Three-index conditions on a few orbitals: BrBO, (8e, 8o)

The model geometry is linear, with these bond lengths in Å: B–O 1.20; B–Br 1.84. H is the Coulomb Hamiltonian of 8 electrons in the 8 natural orbitals of a ¹A₁ CASSCF/cc-pVDZ solution, with 20 inner orbitals (11 a₁, 1 a₂, 4 b₁, 4 b₂) kept full. This finite model is defined by its integrals in double precision, and its lower bounds say nothing about the continuum.

Orbitals (C2v labels; main atomic weights):
1 (a₁): σ(B–Br); Br 4p 60%, B 2s 24%
2 (a₁): σ(B–O); O 2p 67%, B 2p 18%
3 (b₁), 4 (b₂): π(B–O); O 2p 75%, B 2p 23%
5 (b₁), 6 (b₂): π*(B–O); B 2p 61%, O 2p 21%, non-valence 14%
7 (a₁): σ*(B–O, B–Br); B 2s 56%, Br 4p 14%, non-valence 13%
8 (a₁): σ*(B–O, B–Br); B 2p 40%, Br 4p 19%, non-valence 24%

The determinant Φ with occupations |22220000⟩ lies at −2672.0133 hartree. E is H's lowest singlet eigenvalue, in millihartree (mEh) from there, and −E will be called the correlation energy. On which orbitals must T1 and T2′ be imposed to mend the DQG lower bound?

Energy bounds are rounded outwards (lower ones down, upper ones up). The gaps and percentages that follow come from the printed numbers.

⟨H⟩ is linear in the one- and two-electron density matrices (the moments), so its minimum under conditions that every state obeys is a lower bound, here certified in interval arithmetic. The minimizing moments are called the optimum. With annihilators a, occupations n = a†a and their total N, ⟨B†B⟩ ≥ 0 for any linear combination B of monomials aa (D), a†a† (Q) or a†a (G). For aaa (T1) or a†aa (T2), the three-electron terms cancel in ⟨B†B + BB†⟩ ≥ 0. T2′ is ⟨B†B + CC†⟩ ≥ 0, where C is of type a†aa and B adds single annihilators to it. The moments are spin-invariant, and obey the sum rules ⟨X(N − 8)⟩ = ⟨XS_z⟩ = 0 for X = 1 or a†a.

Full CI (492 ¹A₁ functions) gives a state Ψ with the leading weights |22220000⟩ 0.941, |22111100⟩ 0.013, |22022000⟩ 0.0088, |22200200⟩ 0.0088, |21121010⟩ 0.0050, |21210110⟩ 0.0050 and occupations 1.982, 1.978, 1.959, 1.959, 0.041, 0.041, 0.025, 0.015. Ψ proves E ≤ −130.132 and is numerically exact, so a lower bound's gap to that is its own slack. DQG gives E ≥ −137.47 in 0.3 s, a gap of 7.338 mEh, or 5.6% of the correlation energy.

Restricted to k orbitals, T1 and T2′ are matrices with one row for each operator, or k(2k² − k + 1) spin-adapted rows. The DQG optimum, with (uncertified) occupations 1.979, 1.976, 1.954, 1.954, 0.045, 0.045, 0.029, 0.016, violates them by over 10⁻⁵ on 5 of the 28 pairs, 28 of the 56 triples and 58 of the 70 quadruples of orbitals. An eigenvalue is the least value of a condition's mean square over B with coefficients of norm 1. Each line below adds the conditions on one of the most violated sets to DQG, or on all sets of a size at once, as separate matrices.
orbitals | rows | lowest eigenvalue | E ≥ | DQG gap closed
{3,5} | 14 | −0.00070 | −137.46 | 0.1%
{4,6} | 14 | −0.00070 | −137.46 | 0.1%
{2,7,8} | 48 | −0.0015 | −137.39 | 1.1%
{1,3,5} | 48 | −0.0013 | −137.42 | 0.7%
{1,4,6} | 48 | −0.0013 | −137.42 | 0.7%
{1,2,7,8} | 116 | −0.0031 | −136.13 | 18%
{1,3,7,8} | 116 | −0.0020 | −137.25 | 3.0%
{1,4,7,8} | 116 | −0.0020 | −137.25 | 3.0%
{1,3,5,7} | 116 | −0.0020 | −137.33 | 1.9%
all pairs | 392 | – | −137.43 | 0.5%
all triples | 2688 | – | −137.04 | 5.9%
all quadruples | 8120 | – | −135.64 | 25%

Now grow the best of those quadruples, 1 [σ(B–Br)], 2 [σ(B–O)] and 7, 8 [σ*(B–O, B–Br)], by adding each time the orbital that exposes the lowest eigenvalue. The DQG optimum violates T1 on the set. Take B₁ = a₈↑a₇↑a₁↑ and B₂ = a₈↑a₇↑a₂↑ (braces are anticommutators).
rounded mean of | Ψ | DQG
{B₁†, B₁} = n₁↑n₇↑n₈↑ + (1−n₁↑)(1−n₇↑)(1−n₈↑) = 1 − n₁↑ − n₇↑ − n₈↑ + n₁↑n₇↑ + n₁↑n₈↑ + n₇↑n₈↑ | 0.0006 | 0.0007
{B₂†, B₂} = n₂↑n₇↑n₈↑ + (1−n₂↑)(1−n₇↑)(1−n₈↑) | 0.0008 | −0.0003
{B₁†, B₂} = [n₇↑n₈↑ − (1−n₇↑)(1−n₈↑)]a†₁↑a₂↑ = −(1 − n₇↑ − n₈↑)a†₁↑a₂↑ | 0.0006 | 0.0015
The last column's −0.0003 for B₂ is already impossible, and the cross term makes it worse. For B = B₁ − B₂, ⟨B†B + BB†⟩ = 0.0007 − 0.0003 − 2×0.0015 = −0.0026, against 0.0002 in Ψ.
The DQG optimum violates T2′ on the set. Take B₁ = a†₂↓a₂↑a₁↑, B₂ = a†₈↓a₈↑a₁↑ and B₃ = a†₁↓a₂↑a₁↑.
rounded mean of | Ψ | DQG
{B₁†, B₁} = n₁↑n₂↑(1−n₂↓) + (1−n₁↑)(1−n₂↑)n₂↓ = n₂↓ + n₁↑n₂↑ − n₁↑n₂↓ − n₂↑n₂↓ | 0.00693 | 0.00765
{B₂†, B₂} = n₁↑n₈↑(1−n₈↓) + (1−n₁↑)(1−n₈↑)n₈↓ | 0.00429 | 0.00405
{B₃†, B₃} = n₁↑(1−n₁↓)n₂↑ + (1−n₁↑)n₁↓(1−n₂↑) | 0.00089 | 0.00056
{B₁†, B₂} = [n₁↑ + (1−n₁↑)]a†₂↑a†₈↓a₈↑a₂↓ = a†₂↑a†₈↓a₈↑a₂↓ | −0.00156 | −0.00158
{B₁†, B₃} = −[n₁↑n₂↑ − (1−n₁↑)(1−n₂↑)]a†₁↓a₂↓ = (1 − n₁↑ − n₂↑)a†₁↓a₂↓ | 0.00149 | 0.00218
{B₂†, B₃} = [n₁↑ + (1−n₁↑)]a†₁↓a†₈↑a₈↓a₂↑ = a†₁↓a†₈↑a₈↓a₂↑ | 0.00047 | 0.00122
For B = B₁ + B₂ − 2B₃, the last column gives ⟨B†B + BB†⟩ = 0.00765 + 0.00405 + 4×0.00056 − 2×0.00158 − 4×0.00218 − 4×0.00122 = −0.00282, against 0.00382 in Ψ. With 116 rows on {1,2,7,8} (0.5 s), E ≥ −136.13: 18% of the DQG gap is closed.

Adding orbital 3, 4, 5 or 6 would expose an eigenvalue of −0.0021, −0.0021, −0.0022 or −0.0022, so 5 [π*(B–O)] is next. The previous optimum violates T1 on the enlarged set. Take B₁ = a₇↑a₅↓a₁↑ and B₂ = a₈↑a₅↓a₁↑.
rounded mean of | Ψ | optimum
{B₁†, B₁} = n₁↑n₅↓n₇↑ + (1−n₁↑)(1−n₅↓)(1−n₇↑) = 1 − n₁↑ − n₅↓ − n₇↑ + n₁↑n₅↓ + n₁↑n₇↑ + n₅↓n₇↑ | 0.0071 | 0.0052
{B₂†, B₂} = n₁↑n₅↓n₈↑ + (1−n₁↑)(1−n₅↓)(1−n₈↑) | 0.0049 | 0.0020
{B₁†, B₂} = [n₁↑n₅↓ − (1−n₁↑)(1−n₅↓)]a†₇↑a₈↑ = −(1 − n₁↑ − n₅↓)a†₇↑a₈↑ | 0.0049 | 0.0046
In the last column the cross term's size exceeds the Cauchy–Schwarz limit √(0.0052×0.0020) = 0.0032. For B = B₁ − B₂, ⟨B†B + BB†⟩ = 0.0052 + 0.0020 − 2×0.0046 = −0.0020, against 0.0022 in Ψ.
The previous optimum violates T2′ on the enlarged set. Take B₁ = a†₇↓a₅↑a₂↑, B₂ = a†₅↓a₈↑a₂↑ and B₃ = a†₅↓a₇↑a₂↑.
rounded mean of | Ψ | optimum
{B₁†, B₁} = n₂↑n₅↑(1−n₇↓) + (1−n₂↑)(1−n₅↑)n₇↓ = n₇↓ + n₂↑n₅↑ − n₂↑n₇↓ − n₅↑n₇↓ | 0.01926 | 0.01942
{B₂†, B₂} = n₂↑(1−n₅↓)n₈↑ + (1−n₂↑)n₅↓(1−n₈↑) | 0.00645 | 0.00633
{B₃†, B₃} = n₂↑(1−n₅↓)n₇↑ + (1−n₂↑)n₅↓(1−n₇↑) | 0.00529 | 0.00355
{B₁†, B₂} = [n₂↑ + (1−n₂↑)]a†₅↑a†₅↓a₈↑a₇↓ = a†₅↑a†₅↓a₈↑a₇↓ | −0.00048 | −0.00030
{B₁†, B₃} = −[n₂↑ + (1−n₂↑)]a†₅↑a†₅↓a₇↓a₇↑ = −a†₅↑a†₅↓a₇↓a₇↑ | −0.00216 | −0.00346
{B₂†, B₃} = [n₂↑(1−n₅↓) − (1−n₂↑)n₅↓]a†₈↑a₇↑ = (n₂↑ − n₅↓)a†₈↑a₇↑ | −0.00466 | −0.00445
For B = B₁ + 3B₂ + 4B₃, the last column gives ⟨B†B + BB†⟩ = 0.01942 + 9×0.00633 + 16×0.00355 − 6×0.00030 − 8×0.00346 − 24×0.00445 = −0.00309, against 0.02995 in Ψ. With 230 rows on {1,2,5,7,8} (0.6 s), E ≥ −135.86: 22% of the DQG gap is closed.

Adding orbital 3, 4 or 6 would expose an eigenvalue of −0.0038, −0.0027 or −0.0032, so 3 [π(B–O)] is next. The previous optimum violates T1 on the enlarged set. For B = a₅↑a₃↓a₃↑, {B†, B} = n₃↑n₃↓n₅↑ + (1−n₃↑)(1−n₃↓)(1−n₅↑) = 1 − n₃↑ − n₃↓ − n₅↑ + n₃↑n₃↓ + n₃↑n₅↑ + n₃↓n₅↑ has the mean 0.0007 in Ψ, but −0.0004 in that optimum.
The previous optimum violates T2′ on the enlarged set. Take B₁ = a†₃↓a₇↑a₁↑, B₂ = a†₃↓a₈↑a₁↑ and B₃ = a†₁↓a₅↑a₁↑.
rounded mean of | Ψ | optimum
{B₁†, B₁} = n₁↑(1−n₃↓)n₇↑ + (1−n₁↑)n₃↓(1−n₇↑) = n₃↓ − n₁↑n₃↓ + n₁↑n₇↑ − n₃↓n₇↑ | 0.00680 | 0.00606
{B₂†, B₂} = n₁↑(1−n₃↓)n₈↑ + (1−n₁↑)n₃↓(1−n₈↑) | 0.00476 | 0.00389
{B₃†, B₃} = n₁↑(1−n₁↓)n₅↑ + (1−n₁↑)n₁↓(1−n₅↑) | 0.00170 | 0.00162
{B₁†, B₂} = [n₁↑(1−n₃↓) − (1−n₁↑)n₃↓]a†₇↑a₈↑ = (n₁↑ − n₃↓)a†₇↑a₈↑ | 0.00494 | 0.00486
{B₁†, B₃} = −[n₁↑ + (1−n₁↑)]a†₁↓a†₇↑a₅↑a₃↓ = −a†₁↓a†₇↑a₅↑a₃↓ | 0.00053 | 0.00108
{B₂†, B₃} = −[n₁↑ + (1−n₁↑)]a†₁↓a†₈↑a₅↑a₃↓ = −a†₁↓a†₈↑a₅↑a₃↓ | 0.00016 | 0.00005
For B = 2B₁ − 2B₂ − B₃, the last column gives ⟨B†B + BB†⟩ = 4×0.00606 + 4×0.00389 + 0.00162 − 8×0.00486 − 4×0.00108 + 4×0.00005 = −0.00158, against 0.00694 in Ψ. With 402 rows on {1,2,3,5,7,8} (1.3 s), E ≥ −134.82: 36% of the DQG gap is closed.

Adding orbital 4 or 6 would expose an eigenvalue of −0.0027 or −0.0024, so 4 [π(B–O)] is next. With 644 rows on {1,2,3,4,5,7,8} (2.0 s), E ≥ −134.12: 46% of the DQG gap is closed.

Orbital 6 [π*(B–O)] comes last. With 968 rows on {1,2,3,4,5,6,7,8} (3.6 s), E ≥ −130.692: 92% of the DQG gap is closed, and 0.560 mEh (0.43% of the correlation energy) is left.

Leaving one orbital out loses part of the full gain, from DQG to T1 and T2′ on all orbitals:
orbital | occupation in Ψ | E ≥ | share of the full gain lost
1 [σ(B–Br)] | 1.982 | −135.27 | 68%
2 [σ(B–O)] | 1.978 | −135.77 | 75%
3 [π(B–O)] | 1.959 | −134.17 | 51%
4 [π(B–O)] | 1.959 | −134.17 | 51%
5 [π*(B–O)] | 0.041 | −134.12 | 51%
6 [π*(B–O)] | 0.041 | −134.12 | 51%
7 [σ*(B–O, B–Br)] | 0.025 | −136.17 | 81%
8 [σ*(B–O, B–Br)] | 0.015 | −135.14 | 66%